One proton and three neutrons in the 0d5/2 shell with a Gaussian force: bounds on the lowest I = 5, T = 1 level

One proton and three neutrons occupy one j = 5/2 orbit, a finite basis of 12 states, as in the simplest model of ²⁰F on a ¹⁶O core. In MeV,
H = −2 n₀ − 1.1 n₁ − 0.5 n₂ − 0.68 n₃ − 0.24 n₄ − 1.22 n₅,
where n_J counts the pairs of angular momentum J = 0, …, 5 (isospin 1 for even J, 0 for odd). The pair energies come, scaled and rounded, from an attraction ∝ exp(−r²/μ²) that acts only in even partial waves, with μ = 0.5 in units of the oscillator length. Bound E, the lowest of the two levels with total spin I = 5 and isospin T = 1.

Bounds are rounded outwards (lower ones down, upper ones up). Gaps and percentages come from the printed numbers.

⟨H⟩ depends only on the mean n_J ≥ 0, so minimizing it under any conditions that every state obeys bounds E from below. There are 4·3/2 = 6 pairs, so E ≥ 6·(−2) = −12. Written as a sum over pairs, T² fixes Y = n₀ + n₂ + n₄ at T(T + 1)/2 + 3·4·2/8 = 4. Likewise I² fixes X = 2 n₁ + 6 n₂ + 12 n₃ + 20 n₄ + 30 n₅ at I(I + 1) + 4·2·j(j + 1) = 30 + 70 = 100. These sum rules give −6.92, at n₀ = 2, n₄ = 2 and n₅ = 2.

The square of the rank-k multipole operator (k = 2, …, 5) can't be negative. Recoupled into pairs, it is G_k = 4 + 2 Σ R_k(J) n_J ≥ 0, with R_k(J) = −6(−1)^J{5/2 5/2 J; 5/2 5/2 k} (a 6j symbol). The isovector one (k ≥ 1) is G′_k = 12 + 2 (Σ_(J even) − 3 Σ_(J odd)) R_k(J) n_J ≥ 0. The SO(5) quasi-spin Casimir gives n₀ = [(4 − v)(14 − v)/4 + t(t + 1) − 2]/6 at seniority v and reduced isospin t. State counting allows (v, t) = (2, 0) and (4, 1), with n₀ = 2/3 and 0, so n₀ ≤ 2/3.

Of these 10 inequalities the minimum violates three. Each step imposes the violated one that raises the bound most.
1. Imposing n₀ ≤ 2/3 gives E ≥ −5.07, at n₀ = 2/3, n₂ = 40/21, n₄ = 10/7 and n₅ = 2. In its place, G₃ (which was −1.3) would give −6.41 and G₅ (which was −0.087) would give −6.87.
Now all 10 hold. The linear program's multipliers give a certificate, in which no term after the first is negative in this sector. Using Σ n_J = 6,
H = −887/175 + (16/25) n₁ + (153/175) n₃ + (243/175) (2/3 − n₀) + (204/175) (Y − 4) + (13/700) (X − 100) ≥ −887/175.
Leaving out one group at a time, the linear program falls to −6.41 without seniority, and can spare the G′_k, the even-rank G_k or the odd-rank G_k.

Trial states in this sector bound E from above. One of greatest G₂, with n_J ≈ 0.56, 0.29, 1.25, 0.17, 2.19, 1.53, gives E ≤ −4.58. The best I = 5, T = 1 vector in 4 determinants (4 ms), with n_J ≈ 0.64, 0.18, 1.19, 0.31, 2.17, 1.51, gives E ≤ −4.64. The best vector's excess of 0.43 MeV over −5.07 comes from the certificate's terms (multiplier times value in the unrounded state), led by (153/175)·0.312 for n₃ (63%), (16/25)·0.176 for n₁ (26%) and (243/175)·0.0299 for (2/3 − n₀) (10%). The other 1% is rounding.

For O of the form a†a†a† (T1) or a†a†a (T2), the three-body terms of O†O + OO† ≥ 0 cancel, which leaves 25 matrix conditions on the n_J, of size ≤ 6. Step 1 violates four, above all T2 at rank 5/2 and isospin 1/2. That one implies −8 n₀ + 41 n₁ − n₂ + 12 n₃ + 7 n₄ − 5 n₅ ≥ 0, where step 1 has −7.2, and this cut alone gives −5.00. With all 25, a minimum (uncertified) has n_J ≈ 0.67, 0.18, 1.54, 0.00, 1.80, 1.82.
conditions | E ≥ | gap | time
sum rules | −6.92 | 130% | <1 ms
linear program | −5.07 | 24% | <1 ms
+ T1 | −5.07 | 24% | 10 ms
+ T2 | −4.96 | 18% | 20 ms
Gaps to the upper bound are shares of the 1.76 MeV spread of the pair energies. So −4.96 ≤ E ≤ −4.64 MeV, with the lower bound from the T2 row, whose own certificate isn't printed.

Nearby spins have these numbers of levels, two lower bounds and upper bound.
I | levels | linear program | + T1, T2 | E ≤
1 | 2 | −5.41 | −5.23 | −4.50
2 | 2 | −5.84 | −5.69 | −5.06
3 | 3 | −5.30 | −5.15 | −4.50
4 | 2 | −5.66 | −5.52 | −5.16
5 | 2 | −5.07 | −4.96 | −4.64
6 | 1 | −3.92 | −3.82 | −3.33
7 | 1 | −3.66 | −3.61 | −3.41
The lowest T = 1 level lies at or below −5.16. Run on all 7 possible spins, the linear program leaves I ≤ 4 for it, the least bound among the rest being −5.07 at I = 5. Adding T1 and T2 leaves I = 1, 2 or 4, the least bound among the rest being −5.15 at I = 3.